Ising model on the simple cubic lattice, with J₁, J₃, J₄, J₅, J₆ and h

The infinite simple cubic lattice consists of the integer points (x, y, z), with metric R² = x² + y² + z². Each site has a spin σ = ±1, and H = Σ J σᵢσⱼ − Σ h σᵢ, counting each pair once, with couplings labelled by symmetry class.

class | R² | example | pairs per site
1 | 1 | (0,0,0) to (1,0,0) | 3
3 | 3 | (0,0,0) to (1,1,1) | 4
4 | 4 | (0,0,0) to (2,0,0) | 3
5 | 5 | (0,0,0) to (2,1,0) | 12
6 | 6 | (0,0,0) to (2,1,1) | 12

Bound the ground-state energy per site, E₀, for (J₁, J₃, J₄, J₅, J₆, h) = (4, −2, −4, −1, 1, 18), (6, −1, 3, 1, 2, 4), (5, 1, −1, −1, 1, 40) and (8, 3, 7, 8, 6, 45).

With spatial averages M = ⟨σ⟩ and C = ⟨σᵢσⱼ⟩, the energy per site is E = 3J₁C₁ + 4J₃C₃ + 3J₄C₄ + 12J₅C₅ + 12J₆C₆ − hM. An inequality that holds in every state of a small cluster can be averaged over all the cluster's symmetry images. That makes it a linear constraint on these moments in any configuration, periodic or not. Below, a, b, c, … are the values on a cluster's sites, in order, and brackets give the classes of their pairs. Each step adds a constraint that the last optimum violates, and minimizes E again. The steps were picked from a wider search, with the final certificate known.

For (4, −2, −4, −1, 1, 18), E = −18M + 12C₁ − 8C₃ − 12C₄ − 12C₅ + 12C₆. Term by term, E ≥ −74 at the moments (M, C₁, C₃, C₄, C₅, C₆) = (1, −1, 1, 1, 1, −1).
On the pair a (0,0,0), b (2,1,1) [in class 6], L₁ = ⟨(1−a)(1−b)⟩ = 1 − 2M + C₆ ≥ 0. It was −2 at the last optimum; now linear programming gives E ≥ −56 at (0, −1, 1, 1, 1, −1).
On the right triangle a (0,0,0), b (2,0,0), c (0,1,0) [ac in class 1; ab in 4; bc in 5], ⟨(a−b+c)²⟩ = 3 + 2C₁ − 2C₄ − 2C₅ ≥ 1, as the sum is odd, so L₂ = 1 + C₁ − C₄ − C₅ ≥ 0. It was −2; now E ≥ −32 at (0, −1, 1, 1, −1, −1).
On (1,2,0), (0,0,1), (2,1,2) [all pairs in class 6], (a+b+c)² ≥ 1 gives L₃ = 1 + 3C₆ ≥ 0. It was −2; now E ≥ −30 at (1/3, −1, 1, 1, −1, −1/3).
On (0,0,0), (1,0,0) [in class 1], L₄ = ⟨(1−a)(1−b)⟩ = 1 − 2M + C₁ ≥ 0. It was −2/3, but (1/3, −1/3, 1, 1, −1/3, −1/3) still reaches −30.
On the rectangle a (0,0,0), b (2,1,0), c (0,0,1), d (2,1,1) [ac, bd in 1; ab, cd in 5; ad, bc in 6], ⟨(a+b+c+d−1)²⟩ = 5 − 8M + 4C₁ + 4C₅ + 4C₆ ≥ 1, so L₅ = 1 − 2M + C₁ + C₅ + C₆ ≥ 0. It was −2/3, but (1/3, −1/3, 1, 1/3, 1/3, −1/3) still reaches −30.
On (0,0,0), (2,0,0), (1,1,1) [ac, bc in 3; ab in 4], (a+b−c)² ≥ 1 gives L₆ = 1 − 2C₃ + C₄ ≥ 0. It was −2/3, but (1/3, 0, 1, 1, 0, −1/3) still reaches −30.
On (0,0,0), (1,0,0), (2,1,1) [ab in 1; bc in 3; ac in 6], (a−b+c)² ≥ 1 gives L₇ = 1 − C₁ − C₃ + C₆ ≥ 0. It was −1/3; now E ≥ −29 at (1/2, 0, 1, 1, 0, 0).
The certificate is E + 29 = (15/2)L₁ + (27/2)L₂ + (3/2)L₅ + (3/2)L₆ + 3L₇ + 2(1 − C₃), in which no term is negative. From above, a search of periodic cells suggests σ = −1 only at (0,0,0), with periods (1,1,1), (1,−1,1), (−1,1,1) (4-site cell). Per cell 6 of 12, 0 of 16, 0 of 12, 24 of 48 and 24 of 48 pairs are antiparallel, which matches the optimum, so E₀ = −29.
Relative to the ordering energy (a uniformly random configuration’s energy minus this one’s), 29, the gap went 155%, 93%, 10%, 3.4%, 3.4%, 3.4%, 3.4%, 0, and dropping one constraint reopens it to 8.0% (L₁), 66% (L₂), 3.4% (L₅), 3.4% (L₆) or 3.4% (L₇). For general couplings the multipliers are (3h − 6J₁ − 24J₅ − 24J₆)/4 on L₁, (6J₁ − 24J₅ + 24J₆ − h)/4 on L₂, (6J₁ + 24J₅ + 24J₆ − h)/4 on L₅, (6J₁ + 12J₄ − 24J₅ + 24J₆ − h)/4 on L₆, (24J₆ − h)/2 on L₇ and 12J₅ + h − 3J₁ − 4J₃ − 6J₄ − 24J₆ on (1 − C₃). Varying h alone, the proof holds for 16 ≤ h ≤ 24. Above 24 the structure is beaten by σ = +1 everywhere, with moments (1, 1, 1, 1, 1, 1).

For (6, −1, 3, 1, 2, 4), E = −4M + 18C₁ − 4C₃ + 9C₄ + 12C₅ + 24C₆. With L₁ to L₇, E ≥ −133/3 at (−2/3, −1, 0, −1, −1, −1/3).
On (0,0,0), (2,1,0), (0,0,1) [ac in 1; ab in 5; bc in 6], (a+b+c)² ≥ 1 gives L₈ = 1 + C₁ + C₅ + C₆ ≥ 0. It was −4/3; now E ≥ −31 at (0, −1, 0, −1, 1/3, −1/3).
On a (0,0,0), b (1,0,0), c (2,0,0), d (0,1,0), e (0,0,1), f (1,1,1) [ab, ad, ae, bc in 1; bd, be, bf, de, df, ef in a further class 2, with R² = 2; af, cf in 3; ac in 4; cd, ce in 5], ⟨(2a+b+c+d+e−f)²⟩ = 9 + 14C₁ − 6C₃ + 4C₄ + 4C₅ ≥ 1, so L₉ = 4 + 7C₁ − 3C₃ + 2C₄ + 2C₅ ≥ 0. It was −13/3; now E ≥ −129/5 at (0, −2/15, 0, −1, −8/15, −1/3).
On a (2,0,−1), b (0,−1,0), c (0,0,0), d (2,0,0), e (0,1,0), f (2,0,1) [ad, bc, ce, df in 1; af, be, cd in 4; ac, bd, cf, de in 5; ab, ae, bf, ef in 6], ⟨(a+b+c+d+e+f−1)²⟩ = 7 − 12M + 8C₁ + 6C₄ + 8C₅ + 8C₆ ≥ 1, so L₁₀ = 3 − 6M + 4C₁ + 3C₄ + 4C₅ + 4C₆ ≥ 0. It was −4; now E ≥ −347/15 at (−2/3, −2/15, 0, −1, −8/15, −1/3).
On a (2,0,−1), b (0,−1,0), c (0,0,0), d (0,1,0), e (2,0,1), add these lines, whose means follow the arrows:
  bc + cd → 2C₁
  ae + bd → 2C₄
  ac + ce → 2C₅
  ab + ad + be + de → 4C₆
Over 2⁵ states the least sum is −2, so L₁₁ = 1 + C₁ + C₄ + C₅ + 2C₆ ≥ 0. It was −4/3; now E ≥ −259/15 at (0, −4/15, 2/3, 1/3, −2/5, −1/3).
On a (0,0,0), b (1,2,0), c (2,0,1), d (2,1,1), e (0,1,2), add:
  cd → C₁
  bd → C₃
  ab + ac + ae + de → 4C₅
  ad + bc + be + ce → 4C₆
Over 2⁵ states the least sum is −2, so L₁₂ = 2 + C₁ + C₃ + 4C₅ + 4C₆ ≥ 0. It was −8/15; now E ≥ −17 at (0, −2/3, 0, 1/3, 0, −1/3).
The certificate is E + 17 = (11/3)L₃ + (1/3)L₈ + (3/2)L₉ + (2/3)L₁₀ + 4L₁₁ + (1/2)L₁₂. Take σ = −1 only where 2x + 2y + z ≡ 0, 1 mod 4 (4-site cell). Per cell 10 of 12, 8 of 16, 4 of 12, 24 of 48 and 32 of 48 pairs are antiparallel, which matches the optimum, so E₀ = −17.
Relative to the ordering energy, 17, the gap went 161%, 82%, 52%, 36%, 1.6%, 0, and dropping one constraint reopens it to 14% (L₃), 16% (L₉), 0.71% (L₁₀), 27% (L₁₁) or 1.6% (L₁₂). Dropping just L₈ costs nothing. As C₅ = −2L₈ + (1/4)L₉ − (1/2)L₁₁ + (3/4)L₁₂, any configuration within ε of E₀ has −6ε ≤ C₅ ≤ (3/2)ε.

For (5, 1, −1, −1, 1, 40), E = −40M + 15C₁ + 4C₃ − 3C₄ − 12C₅ + 12C₆. With L₁ to L₁₂, E ≥ −112/3 at (1/3, −1/3, −1, −1/3, 1, −1/3).
On (0,0,0), (1,2,0), (2,0,1) [ab, ac in 5; bc in 6], (b+c−a)² ≥ 1 gives L₁₃ = 1 − 2C₅ + C₆ ≥ 0. It was −4/3; now E ≥ −32 at (1, 1, −1, 1, 1, 1).
On (0,0,0), (1,1,1) [in class 3], L₁₄ = ⟨(1−a)(1−b)⟩ = 1 − 2M + C₃ ≥ 0. It was −2; now E ≥ −86/3 at (1/3, −1/3, −1/3, 1/3, 1/3, −1/3).
On the tetrahedron a (0,0,0), b (1,2,0), c (2,0,1), d (0,1,2) [ab, ac, ad in 5; bc, bd, cd in 6], ⟨(b+c+d−a−1)²⟩ = 5 − 4M − 6C₅ + 6C₆ ≥ 1, so L₁₅ = 2 − 2M − 3C₅ + 3C₆ ≥ 0. It was −2/3; now E ≥ −132/5 at (2/5, −1/5, −1/5, 3/5, 1/5, −1/5).
On a (2,0,−1), b (0,−1,0), c (0,0,0), d (1,1,0), e (2,0,1), f (1,1,1), add:
  −2(a + b + c + d + f) → −10M
  bc + df → 2C₁
  ad + cf → 2C₃
  −ae → −C₄
  ac + bd → 2C₅
  2af + ab + bf → 4C₆
  cd − ef → 0, in class 2
Over 2⁶ states the least sum is −5, so L₁₆ = 5 − 10M + 2C₁ + 2C₃ − C₄ + 2C₅ + 4C₆ ≥ 0. It was −4/5; now E ≥ −1596/61 at (13/61, −35/61, −35/61, 9/61, 17/61, −15/61).
On a (0,0,−1), b (0,−1,0), c (−1,0,0), d (0,0,0), e (1,0,0), f (0,1,0), g (1,1,0), k (0,0,1), l (1,0,1), m (0,1,1) [ad, bd, cd, de, df, dk, eg, el, fg, fm, kl, km in 1; ab, ac, ae, af, bc, be, bk, cf, ck, dg, dl, dm, ef, ek, fk, gl, gm, lm in 2; ag, bl, cm, em, fl, gk in 3; ak, bf, ce in 4; al, am, bg, bm, cg, cl in 5], ⟨(e+f+g+k+l+m−a−b−c−d−1)²⟩ = 11 − 4M + 12C₁ − 6C₄ − 12C₅ ≥ 1, so L₁₇ = 5 − 2M + 6C₁ − 3C₄ − 6C₅ ≥ 0. It was −60/61; now E ≥ −26 at (1/2, 0, 0, 2/3, 1/3, 0).
The certificate is E + 26 = 2L₁ + 9L₄ + 3L₁₄ + (8/3)L₁₅ + (1/2)L₁₆ + (5/6)L₁₇. Take σ = −1 only where 2x + 2y + z ≡ 0 mod 4 (4-site cell). Per cell 6 of 12, 8 of 16, 2 of 12, 16 of 48 and 24 of 48 pairs are antiparallel, which matches the optimum, so E₀ = −26.
Relative to the ordering energy, 26, the gap went 44%, 23%, 10%, 1.5%, 0.63%, 0, and dropping one constraint reopens it to 18% (L₄), 23% (L₁₄), 6.2% (L₁₅), 1.5% (L₁₆) or 0.63% (L₁₇). Dropping just L₁ costs nothing. For general couplings the multipliers are h − 6J₁ − 8J₃ − 8J₄ − 4J₅ − 12J₆ on L₁, 3J₁ + 6J₄ on L₄, (8J₃ + h − 6J₁ − 2J₄ − 16J₅ − 24J₆)/4 on L₁₄, (6J₁ + 8J₃ + 14J₄ − 8J₅ + 24J₆ − h)/6 on L₁₅, (6J₁ + 8J₃ + 2J₄ + 16J₅ + 24J₆ − h)/8 on L₁₆ and (h − 6J₁ − 8J₃ − 26J₄ − 16J₅ − 24J₆)/24 on L₁₇. Varying J₄ alone, the proof holds for −15/7 ≤ J₄ ≤ −3/4.

For (8, 3, 7, 8, 6, 45), E = −45M + 24C₁ + 12C₃ + 21C₄ + 96C₅ + 72C₆. With L₁ to L₁₇, E ≥ −418/5 at (3/5, 1, 1/5, −1/15, −1, 1/5).
On the sites of L₁₅, ⟨(a+b+c+d−1)²⟩ = 5 − 8M + 6C₅ + 6C₆ ≥ 1, so L₁₈ = 2 − 4M + 3C₅ + 3C₆ ≥ 0. It was −14/5; now E ≥ −1177/15 at (2/15, 31/45, −11/15, −1, −1, 23/45).
On a (0,0,0), b (2,0,0), c (1,2,0), d (0,0,1), e (2,0,1), f (1,2,1), add:
  −(a + b + c + d + e + f) → −6M
  ad + be + cf → 3C₁
  ab + de → 2C₄
  ac + ae + bc + bd + df + ef → 6C₅
  af + bf + cd + ce → 4C₆
Over 2⁶ states the least sum is −3, so L₁₉ = 3 − 6M + 3C₁ + 2C₄ + 6C₅ + 4C₆ ≥ 0. It was −76/45; now E ≥ −69 at (0, 1, −1, −1, −1, 1/2).
On a (1,1,−1), b (0,0,0), c (2,0,0), d (0,1,0), e (1,2,0), f (0,0,1), g (2,0,1), k (1,2,1), add:
  2(bf + cg + ek) → 6C₁
  2(ab + ac) − dk → 3C₃
  3fg + 2bc → 5C₄
  3(ak + fk + gk) + 2(be + bg + ce + cf) → 17C₅
  3(af + ag) + 2(bk + ck + ef + eg) − dg → 13C₆
  2ae − (ad + df) → 0, in class 2
Over 2⁸ states the least sum is −8, so L₂₀ = 8 + 6C₁ + 3C₃ + 5C₄ + 17C₅ + 13C₆ ≥ 0. It was −9/2; now E ≥ −288/5 at (1/5, 1, −3/5, −3/5, −1, 3/5).
On the tetrahedron a (0,−1,0), b (2,0,0), c (0,1,0), d (1,0,2) [ac in 4; ab, bc, bd in 5; ad, cd in 6], ⟨(a+b+c+d−1)²⟩ = 5 − 8M + 2C₄ + 6C₅ + 4C₆ ≥ 1, so L₂₁ = 2 − 4M + C₄ + 3C₅ + 2C₆ ≥ 0. It was −6/5; now E ≥ −376/7 at (1/7, 5/21, −5/7, 1/3, −1, 13/21).
On a (0,0,0), b (2,0,0), c (0,1,0), d (2,1,0), e (0,2,1), f (1,2,1), g (1,0,2), k (−1,1,2), add:
  −(b + d + e + f) − 2(a + g) → −8M
  ac + bd + ef → 3C₁
  cf + df + ek → 3C₃
  2ab → 2C₄
  5ag + 4fg + 3bg + 2(ad + ae + gk) + bc + ck → 20C₅
  3af + 2(bf + cg + dg + eg) + ak + de + fk → 14C₆
Over 2⁸ states the least sum is −10, so L₂₂ = 10 − 8M + 3C₁ + 3C₃ + 2C₄ + 20C₅ + 14C₆ ≥ 0. It was −68/21; now E ≥ −6336/127 at (23/127, 27/127, −81/127, −37/127, −25/127, −25/127).
On a (0,0,0), b (2,0,0), c (0,1,0), d (2,1,0), e (0,0,1), f (2,0,1), g (1,1,1), k (1,2,1), l (1,1,2), add:
  −(a + b + c + d + e + f + k + l) → −8M
  4(ac + ae + bd + bf) − 3(gk + gl) → 10C₁
  4(ck + dk + el + fl) − 3(ag + bg) → 10C₃
  4(ab + cd + ef) → 12C₄
  4(ad + af + bc + be + cl + dl + ek + fk) → 32C₅
  4(ak + al + bk + bl + cf + de) → 24C₆
  4(ce + df + kl) − 3(cg + dg + eg + fg) → 0, in class 2
Over 2⁹ states the least sum is −16, so L₂₃ = 8 − 4M + 5C₁ + 5C₃ + 6C₄ + 16C₅ + 12C₆ ≥ 0. It was −268/127; now E ≥ −9621/194 at (13/194, 28/97, 10/97, −22/97, −34/97, −22/97).
The certificate is E + 9621/194 = (613/194)L₁₈ + (733/388)L₁₉ + (819/388)L₂₀ + (829/388)L₂₁ + (1101/776)L₂₂ + (219/776)L₂₃. Take σ = −1 only where x + y + z ≡ 0 mod 2 (2-site cell, rock-salt order). Per cell 6 of 6, 8 of 8, 0 of 6, 24 of 24 and 0 of 24 pairs are antiparallel, and the moments are (0, −1, −1, 1, −1, 1), so −9621/194 ≤ E₀ ≤ −39. The gap, (613/194)·2 + (829/388)·2 = 2055/194, comes from L₁₈ = 2 and L₂₁ = 2. The search did not close it.
Relative to the ordering energy, 39, the gap went 114%, 101%, 77%, 48%, 38%, 28%, 27%, and dropping one constraint widens it to 28% (L₁₈), 31% (L₁₉), 31% (L₂₀), 29% (L₂₁), 37% (L₂₂) or 28% (L₂₃). The simpler choice of σ = +1 everywhere has moments (1, 1, 1, 1, 1, 1), so the certificate's nonzero terms are L₁₈ = 4, L₁₉ = 12, L₂₀ = 52, L₂₁ = 4, L₂₂ = 44 and L₂₃ = 48, and it lies (613/194)·4 + (733/388)·12 + (819/388)·52 + (829/388)·4 + (1101/776)·44 + (219/776)·48 = 44541/194 above the lower bound.

The searches whose results were kept took 3 s.